Certified correlations of the spin-(2, ½, ½) Heisenberg chain with pendant triangles

Each cell n ∈ ℤ has spins aₙ, bₙ and cₙ of lengths 2, ½ and ½ (ħ = 1), and

H = Σₙ [aₙ·aₙ₊₁ + 0.5 (aₙ·bₙ + aₙ·cₙ) − 0.5 bₙ·cₙ].

Bound the mean of O = aₙ·bₙ, averaged over n, in every ground state, and then other correlations.

Bounds, including those on probabilities, are rounded outwards (lower ones down, upper ones up). Widths and probabilities come from the printed bounds.

The spectrum of O runs from −1.5 to 1. A matrix-product state of bond dimension χ = 48 has energy at most U = −5.8815 per cell. A ground state of H is a trial state for H + tΣₙO, so if that operator's energy is at least L(t), then t⟨O⟩ ≥ L(t) − U.

For t = −1, that operator is the sum of the translates of

K = a₁·a₂ − 0.5 a₁·b₁ + 0.5 a₁·c₁ − 0.5 b₁·c₁.

For total spin 0, with a₁ + b₁ of length 3/2 or 5/2, the matrix is [[−33/8, 0], [0, −53/8]]. The lowest sectors of K begin at −6.625 for total spin 0, −6.462 for 1 and −5.341 for 2. So ⟨O⟩ ≤ (−6.625 + 5.8815)/(−1) ≤ 0.744.

Averaged over translations, any state's density matrix on the consecutive sites c₁, a₂, b₂, c₂, a₃, b₃, c₃, a₄ (written c₁…a₄) has equal marginals on its first and last five spins. Minimizing the energy over all such matrices, at round values of t picked with hindsight from the optimization below, gives:

t | L(t) | ⟨O⟩
−1 | −5.772 | ≤ −0.109
−0.5 | −5.546 | ≤ −0.671
−0.2 | −5.8498 | ≤ −0.158
1 | −7.381 | ≥ −1.500
2 | −8.792 | ≥ −1.456
5 | −13.189 | ≥ −1.462

With t optimized for each side, and shown rounded, the interval closes as follows. Each row rests on separate certificates, which are not printed. At infinite t, H drops out, which leaves a bound on O alone, such as an end of its spectrum. Widths are fractions of the operator's spectral range.

best cluster tried of each length, by L(0) | L(0) | best t (lower, upper) | ⟨O⟩ | width | time
a₁…a₂ | −6.868 | ∞, −0.7676 | −1.5 to 0.666 | 87% | 0.1 s
a₁…b₂ | −6.868 | ∞, −0.83 | −1.5 to 0.664 | 87% | 0.2 s
a₁…c₂ | −6.868 | ∞, −0.93 | −1.5 to 0.636 | 85% | 0.3 s
a₁…a₃ | −6.12501 | 3.7, −0.544 | −1.473 to −0.614 | 34% | 0.7 s
c₁…a₄ | −6.080 | 2.57, −0.545 | −1.453 to −0.680 | 31% | 3 s

Without any U, c₁…a₄ allows −1.5 to 1; with U = −5.12499 (χ = 1), −1.5 to 0.534; with U = −5.733 (χ = 2), −1.490 to −0.419; with U = −5.841 (χ = 4), −1.467 to −0.607.

The same method bounds other means. The last two columns, from the density matrix that gives L(0) and from the trial state, are uncertified.

operator | spectral range | proved on c₁…a₄ | width | at L(0) | trial state
aₙ·aₙ₊₁ | 10 | −4.934 to −4.348 | 5.9% | −4.754 | −4.593
aₙ·bₙ | 2.5 | −1.453 to −0.680 | 31% | −1.188 | −1.163
bₙ·cₙ | 1 | 0.104 to 0.25 | 15% | 0.248 | 0.250
cₙ·aₙ₊₁ | 2.5 | 0.513 to 1 | 19% | 0.964 | 0.949
cₙ·bₙ₊₁ | 1 | −0.573 to −0.020 | 55% | −0.312 | −0.271
aₙ·bₙ₊₁ | 2.5 | 0.565 to 1 | 17% | 1.000 | 0.949
cₙ·aₙ₊₂ | 2.5 | −1.351 to −0.320 | 41% | −0.972 | −0.905
cₙ·bₙ₊₂ | 1 | −0.001 to 0.25 | 25% | 0.242 | 0.234
aₙ·aₙ₊₂ | 10 | 3.071 to 4 | 9.3% | 3.964 | 3.514

These averages over n have consequences. The spins aₙ and aₙ₊₁ are entangled for at least some n, as −4.348 < −4, the limit for separable states. The spins aₙ and bₙ add up to 3/2 with mean probability 67.2 to 98.2%. The sign of ⟨cₙ·bₙ₊₂⟩ stays open.